The ground-state spin of spins 1 on a pentagonal antiprism

All 10 sites have spin s = 1. H = Σ J Sᵢ·Sⱼ over 20 bonds:
J = 1 on the path 1–2–…–10, 1–5, 1–6, 1–7, 2–7, 2–8, 3–8, 3–9, 4–9, 4–10, 5–10, 6–10
Without diagonalizing, which total spin from 0 to 10 has the least energy E(S)? M is the total Sᶻ.

Bounds are rounded outwards (lower ones down, upper ones up). Differences and the percentage come from the printed bounds.

Lieb–Mattis fails on the loop 1–2–7–1, with its 3 antiferromagnetic bonds. A best collinear state turns 2, 4, 6, 8 down and frustrates 1–5, 1–7, 2–8, 3–9, 5–10, 9–10, for an energy −20 + 2×6 = −8 and |M| = 2. Others tie with it at |M| = 0.

S(A) sums the spins on the sites A, and a ⊗ b → c gives the sizes of two spins and of their sum. In a coupled state Sᵢ acts as gᵢS(A) (projection theorem), with g = 1 at first. Joining A to B adds the energy K times the product S(A)·S(B), where K = Σ J gᵢgⱼ over the bonds between them:
  Align S(2,5) to 2: g = 1/2.
  Align S(3,10) to 2: g = 1/2.
  Align S(6,8) to 2: g = 1/2.
  S₁ with S(2,5), 1 ⊗ 2 → 1: product (2 − 2 − 6)/2 = −3, K = 2×1×(1/2) = 1, energy −3; g scales by (2 − 3)/2 = −1/2 and 3/2.
  S(1,2,5) with S₉, 1 ⊗ 1 → 2: product (6 − 2 − 2)/2 = 1, K = 0, energy 0; g scales by 1/2 and 1/2.
  S(6,8) with S₇, 2 ⊗ 1 → 1: product (2 − 6 − 2)/2 = −3, K = 2×1×(1/2) = 1, energy −3; g scales by (6 − 3)/2 = 3/2 and −1/2.
  S₄ with S(6,7,8), 1 ⊗ 1 → 2: product (6 − 2 − 2)/2 = 1, K = 0, energy 0; g scales by 1/2 and 1/2.
  S(1,2,5,9) with S(3,10), 2 ⊗ 2 → 2: product (6 − 6 − 6)/2 = −3, K = 2×1×(3/8)×(1/2) + 2×1×(1/2)×(1/2) = 0.875, energy −2.625; g scales by 1/2 and 1/2.
  S(1,2,3,5,9,10) with S(4,6,7,8), 2 ⊗ 2 → 0: product (0 − 6 − 6)/2 = −6, K = 1×(−1/8)×(3/8) + 1×(−1/4)×(−1/8) + 1×(−1/4)×(3/16) + 2×1×(3/16)×(3/8) + 3×1×(1/4)×(1/2) + 3×1×(1/4)×(3/8) + 1×(3/16)×(1/2) = 53/64, energy −159/32.
So min E ≤ −2×3 − 2.625 − 159/32 = −435/32, with S = 0. A matrix-product state certifies E(0) ≤ −15.56. Any sector with a lower bound above that is out.

Split H − 4M into solvable pieces and their symmetry images, whose minima add up to a lower bound. M′ is a piece's own M:
  0.5 S₁·S₂ − 0.5M′ is least at 1 ⊗ 1 → 0: 0.5×(−2) − 0.5×0 = −1; likewise S₁·S₅, S₂·S₃, S₃·S₄, S₄·S₅, S₆·S₇, S₆·S₁₀, S₇·S₈, S₈·S₉ and S₉·S₁₀
  0.25 S(1,2,7)² − M′ is least at spin 1: 0.25×2 − 1×1 = −0.5 [10 images]
Bonds in several pieces get their full J: 2×0.5 = 1 on 1–2, 1–6 (and bonds equivalent by symmetry). The pieces' fields total 3×1 + 2×0.5 = 4 on every site. Subtract the squares' s(s+1) terms, 15. The sum is −10×1 − 10×0.5 − 15 = −30, so at M = S, E(S) ≥ −30 + 4S. That reaches −15.56 at S ≈ 3.61, and excludes S ≥ 4.

A moment bound minimizes ⟨H⟩ requiring only ⟨O†O⟩ ≥ 0 for spin polynomials O of a given degree (at degree 3, scalars and vectors on connected sites), and that S² acts as S(S+1) in the moments used. Optimality adds two facts about a sector's lowest state: ⟨[H, Sᵢ·Sⱼ×Sₖ]⟩ = 0, and ⟨[O, [H, O]]⟩ ≥ 0 for O = Σ c Sᵢ·Sⱼ. Certified bounds on E(S) (costs are for S = 0), with a dash where one wasn't run:
S | multiplets | degree 1 (5 moments, <0.1 s) ≥ | degree 2 (76, <0.1 s) ≥ | + optimality (76, 0.1 s) ≥ | + degree 3 (496, 0.8 s) ≥ | trial ≤
0 | 603 | −22.361 | −16.072 | −15.977 | −15.646 | −15.560
1 | 1585 | −21.738 | −15.437 | −15.336 | −15.054 | −14.847
2 | 2025 | −20.490 | −14.129 | – | – | –
3 | 1890 | −18.620 | −12.160 | – | – | –
The spins not listed are already excluded.

Degree 1 removes none; degree 2 removes S = 1, 2 and 3. E(0) is enclosed to 0.086 (0.55% of 15.56). So the ground state has S = 0. The lowest level of another spin lies between −15.054 + 15.56 = 0.506 and −14.847 + 15.646 = 0.799 higher.

Uncertified, symmetrized ⟨Sᵢ·Sⱼ⟩ at S = 0 in the last relaxation (trial state in brackets), for one bond of each symmetry class: −1.14 (−1.13) on 1–2, −0.42 (−0.43) on 1–6.